A one-dimensional cluster A₂B₂ with contact forces

The real line holds two bosons A of mass 1 and two bosons B of mass 1. H = Σpᵢ²/2mᵢ + Σgᵢⱼδ(xᵢ − xⱼ) over six pairs (ħ = 1), where g(AA) = −2, g(AB) = −4 and g(BB) = 1. Is A₂B₂ stable, and where is the bottom E of its spectrum?

Decimal bounds, including those on the margin of stability, are rounded outwards (lower ones down, upper ones up). Percentages come from the printed bounds.

A pair of reduced mass μ has the cusp exp(−κ|x|), with κ = −μg: κ(AA) = 2 × 1/2 = 1, κ(AB) = 4 × 1/2 = 2 and κ(BB) = −1 × 1/2 = −1/2. So A₂ is bound at −½ × 1 × 2 = −1 and AB is bound at −½ × 2 × 4 = −4.

Hall–Post: the internal kinetic energy is the sum of the pairs' relative ones with weights (mᵢ + mⱼ)/4, and each weight divides that pair's energy. Dropping the BB repulsion leaves E ≥ −1/(1/2) − 4 × 4/(1/2) = −34.

Barta: E is at least the least Hψ/ψ of any positive ψ. The product ψ of the six cusps cancels every δ, and decays in each gap at the rate a = Σκ of the pairs spanning it. With vᵢ = −∂ᵢ ln ψ/mᵢ, the four orderings up to reflection have
ordering | a | v | Hψ/ψ = −Σ½mv² | probability
AABB | 5, 8, 7/2 | −5, −3, 9/2, 7/2 | −25/2 − 9/2 − 81/8 − 49/8 = −133/4 | 315/1471
ABAB | 5, 9/2, 7/2 | −5, 1/2, 1, 7/2 | −25/2 − 1/8 − 1/2 − 49/8 = −77/4 | 560/1471
ABBA | 5, 9/2, 5 | −5, 1/2, −1/2, 5 | −25/2 − 1/8 − 1/8 − 25/2 = −101/4 | 196/1471
BAAB | 7/2, 9/2, 7/2 | −7/2, −1, 1, 7/2 | −49/8 − 1/2 − 1/2 − 49/8 = −53/4 | 400/1471
The least value, in AABB, proves E ≥ −133/4 = −33.2500. The probabilities go as 1/Πa, halved for ABBA and BAAB with no separate mirror image, and averaging gives E ≤ −126011/5884 ≤ −21.4158.

The v need not be a gradient. Squaring ∂ᵢ + mᵢvᵢ proves E ≥ −max Σ½mv² whenever the separation speeds of two neighbours, before and after their exchange, add up to at least −2g: 4 for AA, 8 for AB and −2 for BB. The optimum rounds to this, with v reversed and negated in mirror images.
ordering | v | Σ½mv²
AABB | −4.25, −2.25, 3.75, 2.75 | 22.375
ABAB | −4.98, −0.6, 1.4, 4.2 | 22.3802
ABBA | −4.7, 0.5, −0.5, 4.7 | 22.34
BAAB | −4.62, −1, 1, 4.62 | 22.3444
In ABAB, for instance, AB has 4.38 + 3.62 = 8 with BAAB, BA has 2 + 6 = 8 with AABB and AB has 2.8 + 5.2 = 8 with ABBA. Hence E ≥ −22.3802.

For an upper bound, let the rate in a gap depend freely on the two groups that it separates: a = 4.8 for A–AB₂, 3.9 for B–A₂B, 7.4 for A₂–B₂ and 5 for AB–AB.
ordering | probability, rounded to sum to 1 | v | Σ½mv² | contacts Σga
AABB | 0.2505 | −4.8, −2.6, 3.5, 3.9 | 28.63 | −9.6 − 29.6 + 3.9 = −35.3
ABAB | 0.3707 | −4.8, −0.2, 1.1, 3.9 | 19.75 | −19.2 − 20 − 15.6 = −54.8
ABBA | 0.1506 | −4.8, −0.2, 0.2, 4.8 | 23.08 | −19.2 + 5 − 19.2 = −33.4
BAAB | 0.2282 | −3.9, −1.1, 1.1, 3.9 | 16.42 | −15.6 − 10 − 15.6 = −41.2
The unrounded entries give E ≤ −21.8730, and sums of 3, 8 and 24 such functions, with identical particles told apart and then symmetrized, give −21.9676, −22.0408 and −22.0607 (1.4 s).

Against E ≤ −22.0607, relative gaps are 54% for Hall–Post, 51% for Barta and 1.4% for the unrounded v, whose bound is −22.3656 (10 ms). Dropping the BB repulsion lowers that to −24.019. Uncertified, the optimum's multipliers (and the trial state) give probability 0.352 (0.373) to ABAB, 0.302 (0.271) to AABB and 0.189 (0.209) to BAAB, the trial state's three likeliest orderings, while ⟨δ⟩ is 2.35 (2.35) for AA, 2.60 (2.57) for AB and 1.49 (1.65) for BB.

The same bound on the fragments gives thresholds of at least −11.4912 for B + A₂B, −8 for AB + AB, at least −7.6951 for A + AB₂ and −1 for A₂ + B₂. So A₂B₂ is stable, by at least 10.5695, or about 48% of |E|.